Boundary terms in a cluster bound for the extended Hubbard model of polypentalene ladder

An infinite chain of C3H units is modelled by one π orbital on each of the sites A, B, C (carbon). Each cell's bonds, with the far end's cell offset in brackets, are of three types:
  α: A–C, C–B(1), with t = 2.4
  β: B–A(1), with t = 2.4
  γ: A–B, with t = 2.2
Coordination numbers are 3 for A and B, and 2 for C.

  H = Σ_bonds [−t T_ij + V q_i q_j] + Σ_sites (U/2) q_i²,

with T_ij = Σ_σ (c†_iσ c_jσ + h.c.) and q_i = n_i − 1. Here V = 2 and U = 8. Energies are in eV. There is n = 1 electron per site, and e is the ground-state energy per site.

Take the cluster B0 C0 A1 B1 C1 A2, with sites numbered 1 to 6 in that order. Sites are named by position, so B1 is site B of cell 1. Which equalities between the means of equivalent operators raise its lower bound on e most, starting from equal weights?

Bounds are rounded outwards (lower ones down, upper ones up). Gaps and percentages come from the printed numbers.

Averaging a ground state over the lattice's symmetries keeps its energy and gives equivalent terms equal means. The equivalent sites are A ~ B. So if a cluster operator h has the same total coefficient, for each type of term, as one cell of H − μ Σ q_i, then 3e = ⟨h⟩, which is at least the lowest level λ of h over all sectors of particle number and Sᶻ. Each bound has its own best μ, and a cluster's means refer to a mixture of the lowest states of h with the right density. The cluster has the bonds α 24 35, β 13 46, γ 34. Equal weights give
  h = −2.4(T_24 + T_35) − 1.2(T_13 + T_46) − 2.2 T_34 + 2(q_1² + q_2² + q_3² + q_4² + q_5² + q_6²) + 2(q_2 q_4 + q_3 q_4 + q_3 q_5) + (q_1 q_3 + q_4 q_6) − μ[0.5(q_1 + q_2 + q_3 + q_4 + q_5 + q_6)],
and e ≥ −3.0846 at μ ≈ 0.00. The largest sector has 400 states. Some of the means that should agree are (uncertified)
  q_1² 0.062, q_3² 0.435.

Upper bounds come from trial states. Uncorrelated sites, filled at random so as to minimize just the on-site terms, have energy 0. A Hartree–Fock state in a quadrupled cell (local spins up to 0.28, hardly any net spin) gives e ≤ −1.8044. Matrix-product states of bond dimension 16, 40 and 100 give e ≤ −1.9073, −1.9650 and −1.9923. A gap is the distance from a lower bound to −1.9923, relative to the energy 1.9923 gained over the uncorrelated sites.

If operators F and G are equivalent in the lattice, a multiple of F − G may be added to h, and the best one forces ⟨F⟩ = ⟨G⟩. Below, operators are averaged over the permutations generated by (1 6)(2 5)(3 4). We write S_i for the spin at i, P_ij = c†_i↑ c†_i↓ c_j↓ c_j↑ + h.c., X_ij = Σ_σ (c†_iσ c_jσ + h.c.)(n_i,−σ − ½), Y_ij = Σ_σ (c†_iσ c_jσ + h.c.)(n_i,−σ − n_j,−σ)² and S_ij = ½ c†_i σ c_j + h.c. (σ being the Pauli matrices). For the five types of operator whose means disagree most, among simple ones on up to three orbitals, imposing just the most violated relation gives
  q_3² − q_1², with mean 0.373: e ≥ −2.6775;
  q_2² q_3² − q_1² q_2², with mean 0.147: e ≥ −2.8517;
  T_23 − T_12, with mean 0.134: e ≥ −3.0784;
  S_2·S_3 − S_1·S_2, with mean 0.131: e ≥ −3.0801;
  Y_23 − Y_12, with mean 0.093: e ≥ −3.0785.
Each step below makes such trials and keeps the best, reoptimizing all coefficients. An arrow is a translation, and ~ another symmetry.
step | F | G | their sites | ⟨F⟩, ⟨G⟩ before | both after | lower bound | its rise as a share of the starting gap
1 | q_3² | q_1² | A1 ~ B0 | 0.435, 0.062 | 0.369 | −2.6775 | 37%
2 | S_2·S_3 | S_1·S_2 | C0 A1 ~ B0 C0 | 0.041, −0.089 | 0.021 | −2.6702 | 0.7%
3 | q_2 q_3 | q_1 q_2 | C0 A1 ~ B0 C0 | 0.023, −0.050 | 0.015 | −2.6660 | 0.4%
4 | T_23 | T_12 | C0 A1 ~ B0 C0 | 0.000, −0.136 | −0.007 | −2.6638 | 0.2%
5 | P_12 | P_23 | B0 C0 ~ C0 A1 | 0.002, −0.008 | −0.006 | −2.6629 | 0.1%
6 | X_32 | X_12 | A1 C0 ~ B0 C0 | 0.044, 0.009 | 0.040 | −2.6620 | 0.1%
7 | q_2 q_3² | q_2 q_1² | C0 A1 ~ C0 B0 | 0.001, −0.010 | −0.001 | −2.6610 | 0.1%
8 | X_21 | X_23 | C0 B0 ~ C0 A1 | 0.001, −0.011 | −0.005 | −2.6606 | 0.04%
9 | q_1 T_23 | q_3 T_12 | B0 C0 A1 ~ A1 B0 C0 | 0.011, −0.003 | 0.002 | −2.6602 | 0.04%
10 | S_1·S_23 | S_3·S_12 | B0 C0 A1 ~ A1 B0 C0 | 0.015, 0.007 | 0.011 | −2.6599 | 0.03%
11 | q_3² T_12 | q_1² T_23 | A1 B0 C0 ~ B0 C0 A1 | −0.018, −0.026 | −0.021 | −2.6596 | 0.03%

Steps 2, 3, 4, 5, 6, 7, 8, 9, 10 and 11 bring in operators that h did not contain. Rounded to three decimals, the final certificate, at μ = −0.058, adds to h
  3.933(q_3² − q_1²) + 0.529(S_2·S_3 − S_1·S_2) + 0.512(q_2 q_3 − q_1 q_2) + 0.109(T_23 − T_12) + 0.655(P_12 − P_23) + 0.413(X_32 − X_12) + 0.457(q_2 q_3² − q_2 q_1²) + 0.198(X_21 − X_23) + 0.227(q_1 T_23 − q_3 T_12) + 0.274(S_1·S_23 − S_3·S_12) + 0.232(q_3² T_12 − q_1² T_23).
With 0, 1, 2, … electrons the lowest levels are about 19.83, 7.70, −1.21, −5.15, −7.979, −7.979, −7.979, −7.978, −7.92, −5.20, −1.40, 7.63, 20.17. The proved minimum gives e ≥ −7.9789/3 ≥ −2.6597. A separate certificate, not shown, has less rounded coefficients, and its own minimum over all particle numbers gives −2.6596.

Optimizing the weights of H's terms imposes 2 relations and gives −2.6775. Whole families, with R_kij = c†_k↑ c†_k↓ (c_i↓ c_j↑ + c_j↓ c_i↑) + h.c., add to that:
family | more relations | lower bound | share of that gap closed
+ S_i·S_j | 1 | −2.6702 | 1.1%
+ q_k² S_i·S_j | 1 | −2.6705 | 1.0%
+ q_i q_j | 1 | −2.6732 | 0.6%
+ T_ij | 1 | −2.6741 | 0.5%
+ X_ij | 3 | −2.6743 | 0.5%
+ R_kij | 1 | −2.6743 | 0.5%
+ q_k T_ij | 1 | −2.6744 | 0.5%
+ Y_ij | 1 | −2.6745 | 0.4%
+ q_k² T_ij | 1 | −2.6746 | 0.4%
+ P_ij | 1 | −2.6763 | 0.2%
+ S_k·S_ij | 1 | −2.6769 | 0.1%
+ the families on up to two orbitals together | 12 | −2.6602 | 2.5%
+ the families on up to three orbitals together | 18 | −2.6591 | 2.7%
The first eight families' largest mismatches at the optimized weights are S_2·S_3 0.041 against S_1·S_2 −0.089; q_1² S_2·S_3 0.008 against q_3² S_1·S_2 −0.029; q_2 q_3 0.020 against q_1 q_2 −0.033; T_12 0.362 against T_23 0.000; X_32 0.051 against X_12 0.000; R_123 0.065 against R_312 0.000; q_3 T_12 0.000 against q_1 T_23 −0.062; Y_12 0.201 against Y_23 0.000.
The families q_i² q_j², q_i q_j² and q_k S_i·S_j, with five relations in all, gain next to nothing alone and have no row. The last row took 0.4 s from a warm start, and the eleven chosen relations reach 99.9% of its gain over their starting point.

The gap 0.6668 of the best bound splits among the terms of H by the difference of their uncertified means:
term | coefficient per site | mean in the bound | in the best trial state | part of the gap
q_i² on A and B | 8/3 | 0.369 | 0.334 | −0.093
q_i² on C | 4/3 | 0.343 | 0.305 | −0.051
T_ij on α bonds | −1.6 | 1.641 | 1.091 | 0.880
q_i q_j on α bonds | 4/3 | −0.259 | −0.130 | 0.172
T_ij on β bonds | −0.8 | 0.736 | 0.971 | −0.188
q_i q_j on β bonds | 2/3 | −0.084 | −0.112 | −0.019
T_ij on γ bonds | −11/15 | 0.605 | 0.645 | −0.029
q_i q_j on γ bonds | 2/3 | −0.062 | −0.069 | −0.005

Result: −2.6591 ≤ e ≤ −1.9923 eV, a gap of 33%. The lower bound comes from adding the families on up to three orbitals together, by a separate certificate that is not shown. The best mean-field energy found, −1.8044, is too high by 0.1879 to 0.8547.